Delsarte–Yudin bounds for 31 particles on the sphere S² with the double-Gaussian potential exp(−2.5r²) − 0.5 exp(−7.5r²)

N = 31 classical particles lie on the unit sphere in ℝ³, and r is the chord between two. The energy E sums exp(−2.5r²) − 0.5 exp(−7.5r²) over all 465 pairs, and E₀ is its minimum. Particles may coincide.

Bounds are rounded outwards (lower ones down, upper ones up). Gaps and the slack on the trial come from the printed bounds, and shares of the slack are rounded so that they add up.

Write exp(−2.5r²) − 0.5 exp(−7.5r²) as f(t), with t = x·y = 1 − r²/2. The zonal polynomials of S² are P₁ = t, P₂ = (3t² − 1)/2, P₃ = (5t³ − 3t)/2, P₄ = (35t⁴ − 30t² + 3)/8, P₅ = (63t⁵ − 70t³ + 15t)/8, … By the addition theorem, each structure factor S_k = 1 + (2/31) Σ_pairs P_k(t) is a sum of squares. For h = Σ c_k P_k,
E = 480.5 c₀ − 15.5 h(1) + Σ_pairs (f − h) + 15.5 Σ_(k≥1) c_k S_k,
so E₀ ≥ 480.5 c₀ − 15.5 h(1) if h ≤ f and c₁, c₂, … ≥ 0. Numerically f = 0.0833 + 0.193 P₁ + 0.192 P₂ + 0.119 P₃ + 0.0393 P₄ − 0.0107 P₅ − 0.0297 P₆ − 0.0299 P₇ + … The negative P₅ term rules out h = f.

Linear programs find h, and interval arithmetic proves h ≤ f. The dual optimum (uncertified) gives a particle w partners at each contact point t, and its first negative S_k shows the least degree worth trying next.
degree | t (w) with w ≥ 0.01 | f(t) | lower bound | next S_k ≤ −0.002 (k ≤ 30) | seconds
1 | −0.033 (30) | 0.006 | 2.6 | S₂ = −14 | 0.03
2 | −1 (7.5), 0.287 (22.5) | 5×10⁻⁵, 0.028 | 9.8 | S₃ = −15 | 0.04
3 | −0.594 (14.9), 0.52 (15.1) | 0.0003, 0.09 | 21.19 | S₄ = −9.8 | 0.04
4 | −1 (2.6), −0.442 (13), 0.452 (12.8), 1 (1.5) | 5×10⁻⁵, 0.001, 0.064, 0.5 | 25.012 | S₅ = −0.34 | 0.04
5 | −1 (2.6), −0.447 (12.9), 0.447 (12.9), 1 (1.6) | 5×10⁻⁵, 0.001, 0.063, 0.5 | 25.013 | – | 0.05

The best of 300 descents puts the particles on 12 sites, to within r = 0.02: 7 sites holding 3 and 5 sites holding 2. Between sites t runs from −0.997 to 0.554. Its S_k start 0.033, 0.015, 0.044, 0.058, 1.4, 12, 0.39. Its verified energy gives 25.013 ≤ E₀ ≤ 25.395. Random positions average 38.75, so the correlation energy (the amount that the upper bound saves) is 13.36. Relative to the correlation energy, the gap is 171% at degree 1, 117% at 2, 31% at 3, 2.9% at 4 and 2.9% at 5.

A short certificate is exactly
h = 0.068179 + 0.15976 P₁ + 0.15366 P₂ + 0.09022 P₃ + 0.02818 P₄,
with h ≤ f proved on 16 subintervals. It has h(1) = 0.499999 against f(1) = 0.5, so E₀ ≥ 25.010. Its slack on the trial is 0.385. From unrounded values, the S_k supply 53.2% of that, including S₁ (21.4%), S₂ (9.1%), S₃ (16.1%) and S₄ (6.6%). The table shares out the rest, assigning the trial's pairs to the nearest local minimum of f − h.
t | P₁, P₂, P₃, P₄ | f | h | pairs | share of slack
−1 | −1, 1, −1, 1 | 0.000045 | 0.000039 | 39 | 4.8%
−0.442 | −0.442, −0.207, 0.447, −0.191 | 0.000739 | 0.000732 | 198 | 13.8%
0.453 | 0.453, −0.192, −0.447, −0.21 | 0.064757 | 0.064755 | 202 | 28.2%
1 | 1, 1, 1, 1 | 0.500000 | 0.499999 | 26 | under 0.1%

The same h gives E₀ ≥ 0.0340895N² − 0.2499995N for every N.
N | lower | trial's sites × occupancy | upper
29 | 21.419 | 5×3 + 7×2 | 21.824
30 | 23.180 | 6×3 + 6×2 | 23.595
31 | 25.010 | 7×3 + 5×2 | 25.395
32 | 26.907 | 8×3 + 4×2 | 27.251
33 | 28.873 | 9×3 + 3×2 | 29.167

Must particles come close? If all pairs have r ≥ r₀, h ≤ f is only needed there, and degree 30 gives E ≥ 25.036 for r₀ = 0.02, E ≥ 25.155 for r₀ = 0.05 and E ≥ 25.568 for r₀ = 0.1. The last exceeds the upper bound, so every ground state has a pair with r < 0.1.